Exact dimer ground states of a spin-(½, ½, 1, 1) chain with two dimers per cell

Each cell n ∈ ℤ has spins aₙ, bₙ, cₙ and dₙ of lengths ½, ½, 1 and 1 (ħ = 1), in that order. With Tₙ = aₙ + bₙ and Uₙ = cₙ + dₙ,

H = D + λV, D = Σₙ [0.5 Tₙ² + Uₙ²], V = Σₙ [dₙ·Tₙ₊₁ + bₙ₊₁·Tₙ + aₙ₊₁·Uₙ].

Singlets on these dimers have energy 0. Bracket the range −λ₋ ≤ λ ≤ λ₊ in which no state is lower.

Bounds are rounded outwards (lower ones down, upper ones up), but values after ≈ are rounded to the nearest. Percentages come from the printed bounds.

If C is a spin, or a sum of spins, outside a dimer of total spin T, and has length at most ℓ, then −r T²/2 ≤ C·T ≤ ℓ T²/2, with r = 1 for ℓ = ½ and ℓ + 1 otherwise, the triplet being the worst case. H ≥ 0 as long as each dimer's term in D pays for its terms in λV.

For λ > 0, the terms of V, grouped by dimer, obey (dₙ₋₁ + bₙ₊₁)·Tₙ ≥ −(5/2) Tₙ²/2 and aₙ₊₁·Uₙ ≥ −Uₙ²/2, so λ₊ ≥ 2/5. H is also the sum of the translates of

0.3 T₁² + 0.2 T₂² + U₁² + λ[d₁·T₂ + b₂·T₁ + a₂·U₁],

which on a₁…b₂ first turns negative at |λ| = 0.6547 for total spin 0, 0.6561 for 1, 1.3632 for 2 and 4.3214 for 3 (and no sooner for any other), so λ₊ ≥ 0.654.

Any state with ⟨λV⟩ < 0 wins once |λ| > ⟨D⟩/|⟨V⟩|. Trial states that gained little or nothing are left out. As a product state that repeats every two cells, couple c₁ + a₂ (spin 3/2) with d₁ to total spin ½, pointing down, so that ⟨c₁·d₁⟩ = −5/3, ⟨d₁·a₂⟩ = −5/6, ⟨cᶻ₁⟩ = −5/9, ⟨aᶻ₂⟩ = −5/18 and ⟨dᶻ₁⟩ = 1/3; likewise c₂ + a₃ with d₂, pointing up; point b₁ up and b₂ down. Per cell this has ⟨D⟩ = 14/9 and ⟨V⟩ = −31/18, so λ₊ ≤ 28/31 ≈ 0.9032. The best state of a finite run, with singlets elsewhere, gives λ₊ ≤ 0.8033 on c₁…b₃ (total spin 1). Matrix-product states of bond dimension χ give λ₊ ≤ 1.1788/1.6952 ≤ 0.6954 (χ = 8) and 0.9868/1.4384 ≤ 0.6861 (χ = 16). The shares printed above for a₁…b₂ are rounded, so its optimized bound below is higher. Sharing each term among its copies in a cluster, equally or optimally, gives these lower bounds on λ₊:

best cluster tried of each length | equal shares | optimized | short of 0.6861 by | time
a₁…b₂ | 0.632 | 0.655 | 4.5% | 0.05 s
d₁…b₃ | 0.379 | 0.656 | 4.4% | 0.07 s
c₁…b₃ | 0.593 | 0.667 | 2.8% | 0.2 s
b₁…b₃ | 0.593 | 0.667 | 2.8% | 0.7 s
a₁…b₃ | 0.610 | 0.673 | 1.9% | 4 s

So 0.673 ≤ λ₊ ≤ 0.6861. The lower bound comes from the row a₁…b₃, and the upper from the state with χ = 16, by separate certificates that are not printed.

For λ < 0, the terms of −V, grouped by dimer, obey −(dₙ₋₁ + bₙ₊₁)·Tₙ ≥ −(3/2) Tₙ²/2 and −aₙ₊₁·Uₙ ≥ −(1/2) Uₙ²/2, so λ₋ ≥ 2/3. H is also the sum of the translates of

0.26 T₁² + 0.24 T₂² + U₁² + λ[d₁·T₂ + b₂·T₁ + a₂·U₁],

which on a₁…b₂ first turns negative at |λ| = 2.2831 for total spin 0, 1.0752 for 1, 1.0952 for 2 and 1.7946 for 3 (and no sooner for any other), so λ₋ ≥ 1.075.

As a product state that repeats every cell, couple d₁ + b₂ (spin 3/2) with c₁ to total spin ½, pointing up, so that ⟨c₁·d₁⟩ = −5/3, ⟨c₁·b₂⟩ = −5/6, ⟨dᶻ₁⟩ = 5/9, ⟨bᶻ₂⟩ = 5/18 and ⟨cᶻ₁⟩ = −1/3; point a₁ up. Per cell this has ⟨D⟩ = 14/9 and ⟨V⟩ = 179/162, so λ₋ ≤ 252/179 ≈ 1.4078. Finite runs give λ₋ ≤ 1.1960 on c₁…b₃ (total spin 1). Matrix-product states give λ₋ ≤ 1.3415/1.1983 ≤ 1.1196 (χ = 4), 1.2585/1.1380 ≤ 1.1059 (χ = 8), 0.89347/0.81330 ≤ 1.0986 (χ = 16) and 0.84013/0.76561 ≤ 1.0974 (χ = 32). Clusters give these lower bounds on λ₋:

best cluster tried of each length | equal shares | optimized | short of 1.0974 by | time
a₁…b₂ | 1.056 | 1.075 | 2.0% | 0.04 s
a₁…c₂ | 1.056 | 1.075 | 2.0% | 0.06 s
c₁…b₃ | 0.880 | 1.081 | 1.5% | 0.2 s
b₁…b₃ | 0.880 | 1.081 | 1.5% | 0.5 s
a₁…b₃ | 0.879 | 1.085 | 1.1% | 3 s

So 1.085 ≤ λ₋ ≤ 1.0974. The lower bound comes from the row a₁…b₃, and the upper from the state with χ = 32, by separate certificates that are not printed.